Density-matrix bounds for HBS as the B–S bond stretches, (8e, 8o)

The model geometry is linear, with these bond lengths in Å: B–S 1.61; B–H 1.19. From there B–S is set to r = 1.4, 1.61, 1.9, 2.3, 2.7, 3.2 and 4 Å, the pieces moving rigidly. At each point H is the Coulomb Hamiltonian of 8 electrons in the 8 natural orbitals of a ¹A₁ CASSCF/def2-SVP solution, with 7 inner orbitals (5 a₁, 1 b₁, 1 b₂) kept full. This finite model is defined by its integrals in double precision, and its lower bounds say nothing about the continuum.

Orbitals at 1.61 Å (C2v labels; main atomic weights):
1 (a₁): σ(B–H); H 1s 47%, B 2p 31%
2 (a₁): σ(B–S); S 3p 68%, B 2s 17%
3 (b₁), 4 (b₂): π(B–S); S 3p 73%, B 2p 26%
5 (b₁), 6 (b₂): π*(B–S); B 2p 66%, S 3p 26%
7 (a₁): σ*(B–S, B–H); B 2s 44%, S 3p 23%, non-valence 12%
8 (a₁): σ*(B–S, B–H); H 1s 39%, B 2p 34%, non-valence 12%

E(r) is H's lowest singlet eigenvalue, in millihartree (mEh) from −422.664 hartree. The correlation energy will mean its depth below the restricted Hartree–Fock solution of H that is reached from Φ, the closed-shell determinant of these orbitals with most weight in that state. How do the lower bounds hold up along this path, and do MP2 or coupled cluster fall below them?

Energy bounds are rounded outwards (lower ones down, upper ones up), and MP2, CCSD and CCSD(T) energies towards E. The bounds' gaps, and the percentages that follow, come from the printed numbers.

⟨H⟩ is linear in the one- and two-electron density matrices (the moments), so its minimum under conditions that every state obeys is a lower bound, here certified in interval arithmetic. The minimizing moments are called the optimum. With annihilators a, occupations n = a†a and their total N, ⟨B†B⟩ ≥ 0 for any linear combination B of monomials aa (D), a†a† (Q) or a†a (G). For aaa (T1) or a†aa (T2), the three-electron terms cancel in ⟨B†B + BB†⟩ ≥ 0. The moments are spin-invariant, and obey the sum rules ⟨X(N − 8)⟩ = ⟨XS_z⟩ = 0 for X = 1 or a†a.

Full CI gives the trial state Ψ (¹A₁), which is numerically exact, so the gaps below are the lower bounds' own slack.
r | natural occupations | weight of Φ | correlation energy | E ≤
1.4 Å | 1.98 1.97 1.97 1.97 0.04 0.04 0.02 0.02 | 0.94 | 82.2 | −32.549
1.61 Å | 1.98 1.97 1.96 1.96 0.05 0.05 0.03 0.02 | 0.93 | 89.4 | −89.925
1.9 Å | 1.98 1.95 1.93 1.93 0.07 0.07 0.05 0.02 | 0.91 | 103 | −47.029
2.3 Å | 1.97 1.90 1.90 1.90 0.11 0.11 0.10 0.02 | 0.84 | 116 | 54.78
2.7 Å | 1.97 1.82 1.82 1.78 0.22 0.18 0.18 0.02 | 0.73 | 103 | 132.37
3.2 Å | 1.97 1.62 1.62 1.49 0.52 0.38 0.38 0.02 | 0.36 | 87.2 | 179.62
4 Å | 2.00 1.97 1.14 1.04 0.96 0.86 0.02 0.01 | 0.24 | 97.3 | 190.470

Lower bounds, with each gap as a share of the correlation energy:
r | DQ | DQG | DQG+T1 | DQG+T1+T2
1.4 Å | −432 (486%) | −42.47 (12%) | −35.08 (3.1%) | −32.814 (0.32%)
1.61 Å | −531 (493%) | −101.53 (13%) | −93.59 (4.1%) | −90.344 (0.47%)
1.9 Å | −608 (545%) | −61.34 (14%) | −52.73 (5.5%) | −47.888 (0.83%)
2.3 Å | −775 (715%) | 35.67 (16%) | 44.42 (8.9%) | 52.48 (2.0%)
2.7 Å | −951 (1052%) | 108.2 (23%) | 116.66 (15%) | 128.04 (4.2%)
3.2 Å | −1087 (1453%) | 156.1 (27%) | 163.36 (19%) | 173.98 (6.5%)
4 Å | −1037 (1262%) | 182.48 (8.2%) | 186.85 (3.7%) | 190.077 (0.40%)
mean seconds | 0.2 | 0.3 | 0.6 | 3.1

Next is the DQG optimum, uncertified. An eigenvalue is the least value of a condition's mean square over B with coefficients of norm 1 (– if above −10⁻⁵). At 2.7 Å, 3.2 Å and 4 Å another singlet is so close that the optimum may resemble a mixture of states.
r | DQG gap | largest difference from Ψ's occupations | T1 eigenvalue | T2 eigenvalue | gap closed by T1
1.4 Å | 9.921 | 0.0067 | −0.0093 | −0.013 | 74%
1.61 Å | 11.605 | 0.0083 | −0.010 | −0.014 | 68%
1.9 Å | 14.311 | 0.011 | −0.012 | −0.015 | 60%
2.3 Å | 19.11 | 0.019 | −0.016 | −0.022 | 46%
2.7 Å | 24.17 | 0.029 | −0.022 | −0.038 | 35%
3.2 Å | 23.52 | 0.097 | −0.048 | −0.080 | 31%
4 Å | 7.99 | 0.11 | −0.093 | −0.14 | 55%

At 1.61 Å, Ψ has the leading weights |22220000⟩ 0.933, |22111100⟩ 0.013, |22022000⟩ 0.0092 (digits are occupations of that point's natural orbitals, in order). The DQG optimum violates T1, for example on orbitals 1 [σ(B–H)], 2 [σ(B–S)] and 7, 8 [σ*(B–S, B–H)]. Take B₁ = a₈↑a₇↑a₂↑ and B₂ = a₈↑a₇↑a₁↑ (braces are anticommutators).
rounded mean of | Ψ | DQG
{B₁†, B₁} = n₂↑n₇↑n₈↑ + (1−n₂↑)(1−n₇↑)(1−n₈↑) = 1 − n₂↑ − n₇↑ − n₈↑ + n₂↑n₇↑ + n₂↑n₈↑ + n₇↑n₈↑ | 0.0040 | 0.0006
{B₂†, B₂} = n₁↑n₇↑n₈↑ + (1−n₁↑)(1−n₇↑)(1−n₈↑) | 0.0008 | −0.0008
{B₁†, B₂} = [n₇↑n₈↑ − (1−n₇↑)(1−n₈↑)]a†₂↑a₁↑ = −(1 − n₇↑ − n₈↑)a†₂↑a₁↑ | 0.0014 | 0.0037
The last column's −0.0008 for B₂ is already impossible, and the cross term makes it worse. For B = B₁ − B₂, ⟨B†B + BB†⟩ = 0.0006 − 0.0008 − 2×0.0037 = −0.0076, against 0.0020 in Ψ. Alone, this 2×2 block gives E ≥ −100.90, closing 5.4% of the gap.

That optimum also violates T2, for example on orbitals 4 [π(B–S)] and 5, 6 [π*(B–S)]. Take B₁ = a†₅↓a₆↑a₄↓ and B₂ = a†₅↑a₆↑a₄↑.
rounded mean of | Ψ | DQG
{B₁†, B₁} = n₄↓(1−n₅↓)n₆↑ + (1−n₄↓)n₅↓(1−n₆↑) = n₅↓ − n₄↓n₅↓ + n₄↓n₆↑ − n₅↓n₆↑ | 0.0105 | 0.0039
{B₂†, B₂} = n₄↑(1−n₅↑)n₆↑ + (1−n₄↑)n₅↑(1−n₆↑) | 0.0035 | −0.0005
{B₁†, B₂} = −[n₆↑ + (1−n₆↑)]a†₄↓a†₅↑a₅↓a₄↑ = −a†₄↓a†₅↑a₅↓a₄↑ | −0.0019 | −0.0045
The last column's −0.0005 for B₂ is already impossible, and the cross term makes it worse. For B = B₁ + B₂, ⟨B†B + BB†⟩ = 0.0039 − 0.0005 − 2×0.0045 = −0.0056, against 0.0102 in Ψ. Alone, this 2×2 block gives E ≥ −101.43, closing 0.9% of the gap.

At 2.7 Å, where the DQG gap is largest in mEh, Ψ has the leading weights |22220000⟩ 0.725, |22111010⟩ 0.040, |21211100⟩ 0.040. The DQG optimum violates T2, for example on orbitals 1 [σ(B–H)], 4 [σ(B–S)] and 8 [σ*(B–H)]. Take B₁ = a†₁↓a₈↓a₁↑ and B₂ = a†₄↓a₈↓a₁↑.
rounded mean of | Ψ | DQG
{B₁†, B₁} = n₁↑(1−n₁↓)n₈↓ + (1−n₁↑)n₁↓(1−n₈↓) = n₁↓ − n₁↑n₁↓ + n₁↑n₈↓ − n₁↓n₈↓ | 0.0042 | 0.0026
{B₂†, B₂} = n₁↑(1−n₄↓)n₈↓ + (1−n₁↑)n₄↓(1−n₈↓) | 0.0045 | 0.0003
{B₁†, B₂} = −[n₁↑n₈↓ − (1−n₁↑)(1−n₈↓)]a†₄↓a₁↓ = (1 − n₁↑ − n₈↓)a†₄↓a₁↓ | 0.0018 | 0.0042
In the last column the cross term's size exceeds the Cauchy–Schwarz limit √(0.0026×0.0003) = 0.0009. For B = B₁ − B₂, ⟨B†B + BB†⟩ = 0.0026 + 0.0003 − 2×0.0042 = −0.0055, against 0.0051 in Ψ. Alone, this 2×2 block gives E ≥ 108.4, closing 0.8% of the gap.

That optimum also violates T1, for example on orbitals 1 [σ(B–H)], 6 [π*(B–S)] and 8 [σ*(B–H)]. For B = a₈↑a₆↓a₁↑, {B†, B} = n₁↑n₆↓n₈↑ + (1−n₁↑)(1−n₆↓)(1−n₈↑) = 1 − n₁↑ − n₆↓ − n₈↑ + n₁↑n₆↓ + n₁↑n₈↑ + n₆↓n₈↑ has the mean 0.004 in Ψ, but −0.002 in that optimum. Alone, this inequality gains next to nothing.

At 4 Å, Ψ has the leading weights |22111100⟩ 0.238, |22220000⟩ 0.236, |22202000⟩ 0.208. The DQG optimum violates T1, for example on orbitals 3 [σ(B–S)], 4 [π(B–S)], 5 [π*(B–S)] and 6 [σ*(B–S)]. Take B₁ = a₅↓a₄↑a₃↑ and B₂ = a₆↓a₆↑a₃↑.
rounded mean of | Ψ | DQG
{B₁†, B₁} = n₃↑n₄↑n₅↓ + (1−n₃↑)(1−n₄↑)(1−n₅↓) = 1 − n₃↑ − n₄↑ − n₅↓ + n₃↑n₄↑ + n₃↑n₅↓ + n₄↑n₅↓ | 0.038 | 0.014
{B₂†, B₂} = n₃↑n₆↑n₆↓ + (1−n₃↑)(1−n₆↑)(1−n₆↓) | 0.001 | 0.010
{B₁†, B₂} = [n₃↑ + (1−n₃↑)]a†₄↑a†₅↓a₆↓a₆↑ = a†₄↑a†₅↓a₆↓a₆↑ | 0.000 | 0.048
In the last column the cross term's size exceeds the Cauchy–Schwarz limit √(0.014×0.010) = 0.012. For B = B₁ − B₂, ⟨B†B + BB†⟩ = 0.014 + 0.010 − 2×0.048 = −0.072, against 0.039 in Ψ. Alone, this 2×2 block, the better of two tried, gives E ≥ 182.54, closing 0.8% of the gap.

MP2, CCSD (iterated from the CISD amplitudes) and CCSD(T) are floating-point values for the same H, on the restricted Hartree–Fock solution that Φ relaxes to. A – means that the method was not run, the reference being too poor, or did not converge. A ? means that the printed bounds do not decide. Unmarked values lie above E.
r | HOMO–LUMO gap (hartree) | MP2 | CCSD | CCSD(T)
1.4 Å | 0.72 | −20.8 | −31.94 | −32.13
1.61 Å | 0.61 | −78.6 | −88.17 | −89.35
1.9 Å | 0.48 | −32.3 | −41.8 | −46.14
2.3 Å | 0.39 | 94.1 | 65.7 | 56.28
2.7 Å | 0.37 | 198.7 | 141.3 | 133.63
3.2 Å | 0.36 | 240.9 | 183.2 | 178.25 ?
4 Å | 0.32 | 264.4 | – | –
None of the values shown falls below a lower bound.

One point's lower bound and another's upper bound enclose E(4 Å) − E(1.61 Å), which the trial energies put at 280.395.
conditions | at least | at most | width over that
DQG | 182.48 − (−89.925) = 272.405 | 190.470 − (−101.53) = 292 | 7.0%
DQG+T1 | 186.85 − (−89.925) = 276.775 | 190.470 − (−93.59) = 284.06 | 2.6%
DQG+T1+T2 | 190.077 − (−89.925) = 280.002 | 190.470 − (−90.344) = 280.814 | 0.29%
DQG proves that 1.61 Å is the lowest of these points in this orbital space, whereas DQ cannot rule out 1.4 Å, 1.9 Å, 2.3 Å, 2.7 Å, 3.2 Å or 4 Å.